Enclosing the natural occupation numbers of trans-p-coumaric acid

trans-p-Coumaric acid, C₉H₈O₃, has the SMILES OC(=O)/C=C/c1ccc(O)cc1, whose order numbers its heavy atoms. It is held planar, with these (y, z) in Å: O1 (−1.10, 4.52), C2 (−0.03, 3.67), O3 (1.12, 4.08), C4 (−0.46, 2.26), C5 (0.46, 1.28), C6 (0.23, −0.16), C7 (1.34, −1.03), C8 (1.18, −2.41), C9 (−0.11, −2.97), O10 (−0.34, −4.31), C11 (−1.23, −2.12), C12 (−1.06, −0.75), H on O1 (−0.72, 5.42), H on O10 (0.51, −4.78). The other hydrogens lie on the outer bisectors, with C–H = 1.09 Å. Ĥ is the Coulomb Hamiltonian of 8 of its 14 valence π electrons (78 electrons in all are frozen) in 8 orbitals: π₄² π₅² π₆² π₇² of Hartree–Fock (RHF) in 6-31G, and the lowest 4 of the 5 virtual π combinations closest to the STO-3G space. Its rounded integrals define a finite-basis problem, not the continuum one. Energies are in mEh, with totals counted from E(RHF) = −569.826 Eh. The Fock levels are π₄ −481, π₅ −413 (28% on C5), π₆ −364, π₇ −308, π₈ 125 (23% on C5), π₉ 213 (27% on C12), π₁₀ 240 (25% on C2) and π₁₁ 349 (27% on C4). Percentages are uncertified weights of orbitals on atoms and, below, of vectors in excitations i → a of the RHF determinant (only the largest are listed).

ψ is the lowest of 1764 ¹A′ states (in Cs), and n₁ ≥ … ≥ n₈ are the eigenvalues of its spin-summed one-electron density matrix. Given sharp floors L under its energy and β under the next level, bound them from the energies E and occupations of trial states φ: the normalized Møller–Plesset wavefunctions through a given order. Bounds are rounded outwards. Widths are taken from the printed bounds; other table entries, intermediate steps and diagnostics use unrounded values.

As an exception, sums of occupations come from their rounded bounds. The margin (±) from Weyl's inequality is rounded up.

The second ¹A′ level (86% π₇ → π₈), rounded down, is β = 219. A verified Cholesky factorization of Ĥ − β plus a rank-one term proves that only ψ lies below it (this step needs the whole matrix, and is not timed below). A converged Temple bound gives L ≈ −63.8163. By Eckart, the angle between φ and ψ has sin²θ ≤ (E − L)/(β − L). Half of any orbital's occupation is a probability, sin²α, and no measurement separates two states by more than their angle, so α moves by at most θ. By min–max this holds for each n_k.

Order 2 lies 3.1208 above L, so θ ≤ arcsin √(3.1208/282.816) ≈ 0.1053. Its n₅ = 0.0414 has α = 0.1444, so ψ's lies between 2 sin²(0.1444 − θ) and 2 sin²(0.1444 + θ), in [0.003, 0.123]. Its n₄ = 1.9598 has α = 1.4285, so ψ's lies between 2 sin²(1.4285 − θ) and 2 sin²(1.4285 + θ), in [1.879, 1.998]. Weyl's inequality with the trace distance gives only n₅ = 0.0414 ± 0.211, which does not even prove it positive. The last column divides by the uncertified true n₅ = 0.0671.
φ | dimension | ms to find φ | E − L | θ ≤ | true θ (uncertified) | n₄ of φ | of ψ | n₅ of φ | of ψ | width/n₅
RHF | 1 | <0.1 | 63.8 | 0.495 | 0.30 | 2 | [1.548, 2] | 0 | [0, 0.452] | 6.7
order 1 | 153 | 2 | 11.5 | 0.204 | 0.14 | 1.9774 | [1.814, 2] | 0.0229 | [0, 0.187] | 2.8
order 2 | 1195 | 5 | 3.12 | 0.106 | 0.078 | 1.9598 | [1.879, 1.998] | 0.0414 | [0.003, 0.123] | 1.8
order 3 | 1747 | 7 | 0.921 | 0.0572 | 0.042 | 1.9489 | [1.906, 1.979] | 0.0526 | [0.022, 0.096] | 1.1
order 4 | 1764 | 9 | 0.278 | 0.0314 | 0.023 | 1.9425 | [1.919, 1.962] | 0.0591 | [0.039, 0.083] | 0.66
order 6 | 1764 | 12 | 0.0252 | 0.00944 | 0.0067 | 1.9368 | [1.929, 1.944] | 0.0649 | [0.058, 0.072] | 0.21
order 8 | 1764 | 16 | 0.00217 | 0.00278 | 0.0019 | 1.9351 | [1.9331, 1.9371] | 0.0666 | [0.0645, 0.0686] | 0.061

With order 8's θ ≤ 0.00278:
occupation | φ's natural orbital | in φ | α | in ψ
n₁ | 96% π₄ | 1.9766 | 1.4625 | [1.9754, 1.9778]
n₂ | 87% π₅ | 1.9611 | 1.4309 | [1.9595, 1.9627]
n₃ | 100% π₆ | 1.9487 | 1.4099 | [1.9469, 1.9505]
n₄ | 90% π₇ | 1.9351 | 1.3897 | [1.9331, 1.9371]
n₅ | 93% π₈ | 0.0666 | 0.1834 | [0.0645, 0.0686]
n₆ | 100% π₉ | 0.0518 | 0.1616 | [0.0500, 0.0536]
n₇ | 80% π₁₀ | 0.0369 | 0.1362 | [0.0353, 0.0384]
n₈ | 80% π₁₁ | 0.0233 | 0.1081 | [0.0221, 0.0245]

The weak occupations, from n₅ on, add up to [0.171, 0.186], while 8 less the others gives [0.171, 0.186]. Between 0.02 and 1.98, a common rule for choosing active orbitals, lie n₁ to n₈, and provably no others. Lowering L by 0.1 would widen n₅ to [0.053, 0.081], by 1 to [0.030, 0.116] and by 10 to [0, 0.261].